Barta bounds for the even (0,0) level of charges 3 and −1 in a plane at R = 0.4

An electron in ℝ² has H = −½Δ − 3/r_A + 1/r_B in atomic units, with A and B fixed 0.4 apart. With ξ = (r_A+r_B)/0.4 and η = (r_B−r_A)/0.4, the even (0,0) state is f(ξ)g(η), where f has no node and g has no node. We enclose its energy E without any integral.

Bounds are rounded outwards (lower ones down, upper ones up). Gaps come from the printed bounds.

For E = −(25/2)p², 2r_Ar_B(H−E) acts on fg as the sum of
X = −(ξ²−1)∂² − ξ∂ + p²(ξ²−1) − 0.8ξ and Y = −(1−η²)∂² + η∂ + p²(1−η²) − 1.6η.
X's lowest eigenvalue α and Y's lowest β grow with p and cancel at this level, so α + β ≥ 0 at some p proves E ≥ −(25/2)p². By Barta's inequality they lie within the ranges of Xf/f and Yg/g for positive trial functions.

From below, take p = 1.114, t = (ξ−1)/(ξ+1) in [0,1), and f = (ξ+1)^(−0.14) e^(−1.114ξ)h(t). Then Xf/f has the term (2.228×0.36 − 0.8)ξ ≥ 0.00208, and the rest is 0.3819 − 0.0896t − [t(1−t)²h″ + (0.5 − 6.736t + 1.78t²)h′]/h. Put h = exp(∫v dt) with v = 0.02. That makes the rest
0.3719 + 0.0447t − 0.0348t² − 0.0004t³,
whose turning and end values are 0.3719 at t = 0, 0.3862 at 0.64 and 0.3814 at 1. Adding the ξ term's 0.00208, α ≥ 0.374.
Put g = exp(∫v dη) with v = 1.32 − 0.13η + 0.04η². Then Yg/g = 1.2410 − 1.6η − 1.2410η² − (1−η²)(1.6124 − 0.2632η + 0.1225η² − 0.0104η³ + 0.0016η⁴) + η(1.32 − 0.13η + 0.04η²)
= −0.3714 − 0.0168η + 0.1189η² − 0.2128η³ + 0.1209η⁴ − 0.0104η⁵ + 0.0016η⁶,
whose turning and end values are 0.1100 at η = −1, −0.3721 at 0.09, −0.3694 at 0.50, −0.3714 at 0.87 and −0.3700 at 1. So β ≥ −0.373, α + β ≥ 0.001, and E ≥ −(25/2)(1.114)² ≥ −15.52. Here and below, coefficients are shown rounded, but each step and value uses the exact ones.

From above, take p = 1.09, and f = (ξ+1)^(−0.14) e^(−1.09ξ)h(t). Then Xf/f has the term (2.18×0.36 − 0.8)ξ ≤ −0.0152, and the rest is 0.375 − 0.090t − [t(1−t)²h″ + (0.5 − 6.64t + 1.78t²)h′]/h. Put h = exp(∫v dt) with v = 0.01. That makes the rest
0.370 − 0.023t − 0.018t² − 0.0001t³,
which runs from 0.370 at t = 0 to 0.329 at 1. Adding the ξ term's −0.0152, α ≤ 0.36.
Put g = exp(∫v dη) with v = 1.44 − 0.37η + 0.16η². Then Yg/g = 1.188 − 1.6η − 1.188η² − (1−η²)(1.704 − 0.746η + 0.598η² − 0.118η³ + 0.026η⁴) + η(1.44 − 0.37η + 0.16η²)
= −0.516 + 0.586η − 0.452η² − 0.467η³ + 0.572η⁴ − 0.118η⁵ + 0.026η⁶,
whose turning and end values are −0.370 at η = −1, −0.844 at −0.61, −0.361 at 0.55, −0.376 at 0.89 and −0.370 at 1. So β ≤ −0.36, α + β ≤ 0, and E ≤ −(25/2)(1.09)² ≤ −14.85.

At p = 1.114, α's floor 0.374 becomes 0.29 without the coefficient 0.02. At p = 1.114, β's floor −0.373 becomes −1.69 without the coefficient 1.32, −0.58 without the coefficient −0.13 and −0.410 without the coefficient 0.04.

Tuning p and the polynomials in the two exponents, of the listed degrees in t and η, gives these bounds on E. It starts from a fit to the finite-difference results below. The slack is how far the floors lie under α and β at the true p.
degrees | lower | upper | gap/(−E) | slack under α, β | time
0, 0 | −79.4 | none | – | 0.08, 1 | 6 ms
0, 1 | −17.3 | −7.9 | 61% | 0.08, 0.03 | 40 ms
1, 2 | −15.6 | −14.1 | 9.8% | 0.002, 0.009 | 80 ms
1, 3 | −15.46 | −15.09 | 2.4% | 0.002, 0.004 | 80 ms
2, 4 | −15.393 | −15.297 | 0.62% | 8×10⁻⁵, 0.002 | 90 ms
3, 6 | −15.372 | −15.360 | 0.078% | 5×10⁻⁶, 0.0003 | 0.1 s
4, 8 | −15.3678 | −15.3660 | 0.012% | <10⁻⁶, 6×10⁻⁵ | 0.1 s

Finite differences, uncertified, give E ≈ −15.3669 and α = −β ≈ 0.3714. At degree 3, the best Yg/g touches its floor at 0.10 (weight 0.16) and 0.90 (weight 0.84), the weights being the Lagrange multipliers of the search for the highest floor. As a distribution these have ⟨η⟩ = 0.77 and ⟨η²⟩ = 0.68, against the true 0.78 and 0.70.